Band bottom of a base-centred orthorhombic array of antidots with space group Cmcm

A particle in the infinite continuum has H = −∇²/(4π²) + V. The cell is spanned by perpendicular vectors of lengths 1, 0.8 and 1.25, with the extra translation (1/2, 1/2, 0). With centres in fractional coordinates, V = 0.4 in balls of radius 0.19 centred at (0, 1/8, 3/4) and (0, 7/8, 1/4); and V = 0 elsewhere. Bound its least energy E₀.

Bounds are rounded outwards (lower ones down, upper ones up), and each term in a sum's upper bound is rounded up. Percentage widths come from the printed numbers.

The balls fill f = 4×(4π/3)×0.19³ ≈ 0.11492365 of the cell. So ⟨V⟩ ≈ 0.0459695, its variance is σ² ≈ 0.01627, and 0 ≤ E₀ ≤ 0.04597. Wave vectors are listed in the reciprocal basis, so exp(2πi G·r) is periodic for integers G = (h, j, l) with h + j even, and |G|² = h² + 1.5625j² + 0.64l². The ground state is periodic, and every wave but the constant has kinetic energy t = |G|² ≥ 0.64. Temple's bound is ⟨V⟩ − σ²/(0.64 − ⟨V⟩) ≥ 0.0185. Capping all those t at 0.64 lowers H to 0.64 + V minus 0.64 times the projector on the constant. So E is a lower bound if 0.64 + V − E is positive, with harmonic mean at least 0.64. At E = 0.0291 that mean is 1/(0.11492365/1.0109 + 0.88507635/0.6109) ≈ 0.640003.

The Fourier coefficients are V(G) = V f F S, where F = 3(sin x − x cos x)/x³ at x = 2π|G| × radius, and S is the mean of exp(−2πi G·r) over the centres. Let w sum |V(G)|² over a set of equivalent G, so that by Parseval the w total σ². Among the first shells, it vanishes for (0, 0, 1), (2, 0, 1) and (0, 0, 3). Off the constant, H ≥ t, so by the Schur complement any E below 0.64 with Σ w/(t − E) ≤ ⟨V⟩ − E is a lower bound. Try E = 0.04176, with F and w calculated from unrounded values:

G | count | t | x | F | S | w | w/(t − 0.04176) ≤
(0, 0, 2) | 2 | 2.56 | 1.91 | 0.680 | −1 | 0.001952 | 0.000776
(1, 1, 0) | 4 | 2.5625 | 1.91 | 0.679 | 0.707 | 0.001950 | 0.000774
(1, 1, 1) | 8 | 3.2025 | 2.14 | 0.612 | 0.707 | 0.003166 | 0.001002
(2, 0, 0) | 2 | 4 | 2.39 | 0.535 | 1 | 0.0012074 | 0.000306
(1, 1, 2) | 8 | 5.1225 | 2.70 | 0.437 | −0.707 | 0.001611 | 0.000318

The remaining 0.006384, or 39% of σ², has t ≥ 6.25 and adds at most 0.001029. The total, 0.004205, is under ⟨V⟩ − E ≥ 0.004209, so E₀ ≥ 0.04176, which beats 0.0291.

Now keep all waves below t = Λ, and write [g] for a function's matrix in them. Schur's bound subtracts ([V²] − [V]²)/(Λ − E) from [V]. Capping the kinetic energy at Λ replaces [V] by [1/(Λ + V − E)]⁻¹ − Λ + E, since a positive g is at least [1/g]⁻¹. Either way, E is a lower bound if t plus that matrix has no eigenvalue below E.

waves | Λ | Ritz (upper) | Schur | capped | width/(⟨V⟩ − E₀) | time
1 | 0.640 | 0.046 | 0.019 | 0.029 | 514% | 3 ms
17 | 4 | 0.0436 | 0.0414 | 0.0415 | 63% | 3 ms
43 | 8.32 | 0.04280 | 0.04228 | 0.04229 | 15% | 5 ms
157 | 17.6 | 0.04273 | 0.04252 | 0.04252 | 6.3% | 26 ms
399 | 33.3 | 0.042671 | 0.042605 | 0.042605 | 2.0% | 0.2 s
979 | 61.6 | 0.042662 | 0.042633 | 0.042633 | 0.88% | 2.3 s

So 0.042633 ≤ E₀ ≤ 0.042662. The table's percentages take ⟨V⟩ − E₀ as 0.0033075. From 157 waves on, the width falls about as Λ^−1.6. The Ritz state has kinetic energy 0.0031, and 9.9% of its weight in the balls, which fill 11%.

Second-order perturbation theory has Σw/t ≈ 0.000763 + 0.000761 + 0.000989 + 0.000302 + 0.000314, plus at most 0.001022. Its energy, in [0.04181, 0.04285], isn't placed on either side of E₀ by these bounds.

At other strengths:

V scaled by | ⟨V⟩ | capped, one wave | E₀ from 399 waves
−1 | −0.04597 | −0.08934 | [−0.049837, −0.049758]
0.25 | 0.01149 | 0.01007 | [0.011271, 0.011276]
1 | 0.04597 | 0.02910 | [0.042605, 0.042671]
4 | 0.18388 | 0.05383 | [0.13922, 0.14004]